Bound states of a network with two attractive vertices and one lead

The wires are AB, BC, BD, DE, DF, FG, FH, GJ, HI, HK, JK of length 1. A half-infinite lead starts at K. A continuous ψ has the energy ∫ψ′² + Σαψ(vertex)², with α = −1 at A; α = −1/2 at I; α = 0 at E; α = 1 at D, F, G, H and J; α = 2 at B, C and K. Count the levels λ = −κ² below the continuum, and bound them.

Bounds on λ and κ are rounded outwards (lower ones down, upper ones up), and for the supersolution κ coth κℓ is rounded down and κ/sinh κℓ up. Percentages and factors come from the printed bounds, and are rounded up.

For given vertex values, named after the vertices, the least energy is approached with ψ linear on the wires and nearly constant on the leads:

5B² + 3C² + 4D² + E² + 4F² + 3G² + 4H² + I²/2 + 3J² + 4K² − 2AB − 2BC − 2BD − 2DE − 2DF − 2FG − 2FH − 2GJ − 2HI − 2HK − 2JK
= 3(C − B/3)² + (E − D)² + (1/2)(I − 2H)² + (14/3)(B − 3A/14 − 3D/14)² − (3/14)(A + D)² + 3(D − F/3)² + (11/3)(F − 3G/11 − 3H/11)² + (30/11)(G − H/10 − 11J/30)² + (17/10)(H − J/17 − 10K/17)² + (134/51)(J − 27K/67)² + (200/67)K².

With one negative square, there is exactly one negative level.

Cutting every wire at its midpoint lowers all levels, and forcing ψ = 0 at a vertex's neighbours raises the lowest. Either way, each attractive vertex is left at the centre of a star, whose κ solves one equation.

vertex | cut star | pinned star
A | κ[tanh(κ/2)] = 1, κ ≤ 1.544 | unbound: Σ1/ℓ = 1 ≥ 1
I | κ[tanh(κ/2)] = 1/2, κ ≤ 1.044 | unbound: Σ1/ℓ = 1 ≥ 1/2

So λ₁ ≥ −2.39. No pinned star binds, though the network does.

For given vertex values, the least energy plus κ²∫ψ² is a quadratic form. Its matrix Q has the diagonal α + κ×(leads) + Σκ coth κℓ and the off-diagonals −κ/sinh κℓ. At κ = 0.73, (κ coth κℓ, κ/sinh κℓ) is (1.171, 0.917) for ℓ = 1. Rounded down and applied to (102, 19, 6, 6, 5, 2, 1, 2, 3, 1, 1), Q gives

A: 0.171×102 − 0.917×19 = 0.019
B: 5.513×19 − 0.917×(102 + 6 + 6) = 0.209
C: 3.171×6 − 0.917×19 = 1.603
D: 4.513×6 − 0.917×(19 + 5 + 2) = 3.236
E: 1.171×5 − 0.917×6 = 0.353
F: 4.513×2 − 0.917×(6 + 1 + 2) = 0.773
G: 3.342×1 − 0.917×(2 + 1) = 0.591
H: 4.513×2 − 0.917×(2 + 3 + 1) = 3.524
I: 0.671×3 − 0.917×2 = 0.179
J: 3.342×1 − 0.917×(1 + 1) = 1.508
K: 5.072×1 − 0.917×(2 + 1) = 2.321

Such a positive vector with no negative row (a supersolution) makes Q positive semidefinite, so λ₁ ≥ −0.5329. In general Q has one negative pivot for each level below −κ². Take the pivots from A to K.

At κ = 0.723 they are 0.168, 0.504, 1.50, 0.963, 0.293, 1.02, 2.51, 3.40, 0.421, 2.96, 4.29, and at 0.722 the negative one is E's −0.068, so −0.5228 ≤ λ₁ ≤ −0.5212.

Against that upper bound, κ² of the deepest cut star overstates the binding energy by at most a factor of 4.6, and the supersolution, with κ set just above the numerical ground state's, overstates it by at most 2.3%.

With R the inverse of the zero-energy form's matrix, changing one α by −1/Rᵥᵥ makes that form singular, and a level passes through zero.

vertex | α | Rᵥᵥ | the count becomes
A | −1 | −103/24 | 0 for α ≥ −79/103 ≈ −0.767
B | 2 | 0 | 1 for every α
C | 2 | 1/3 | 2 for α < −1
D | 1 | 3/8 | 2 for α < −5/3
E | 0 | 11/8 | 2 for α < −8/11 ≈ −0.727
F | 1 | 3/8 | 2 for α < −5/3
G | 1 | 11/25 | 2 for α < −14/11 ≈ −1.27
H | 1 | 143/200 | 2 for α < −57/143 ≈ −0.399
I | −1/2 | 243/50 | 2 for α < −343/486 ≈ −0.706
J | 1 | 87/200 | 2 for α < −113/87 ≈ −1.30
K | 2 | 67/200 | 2 for α < −66/67 ≈ −0.985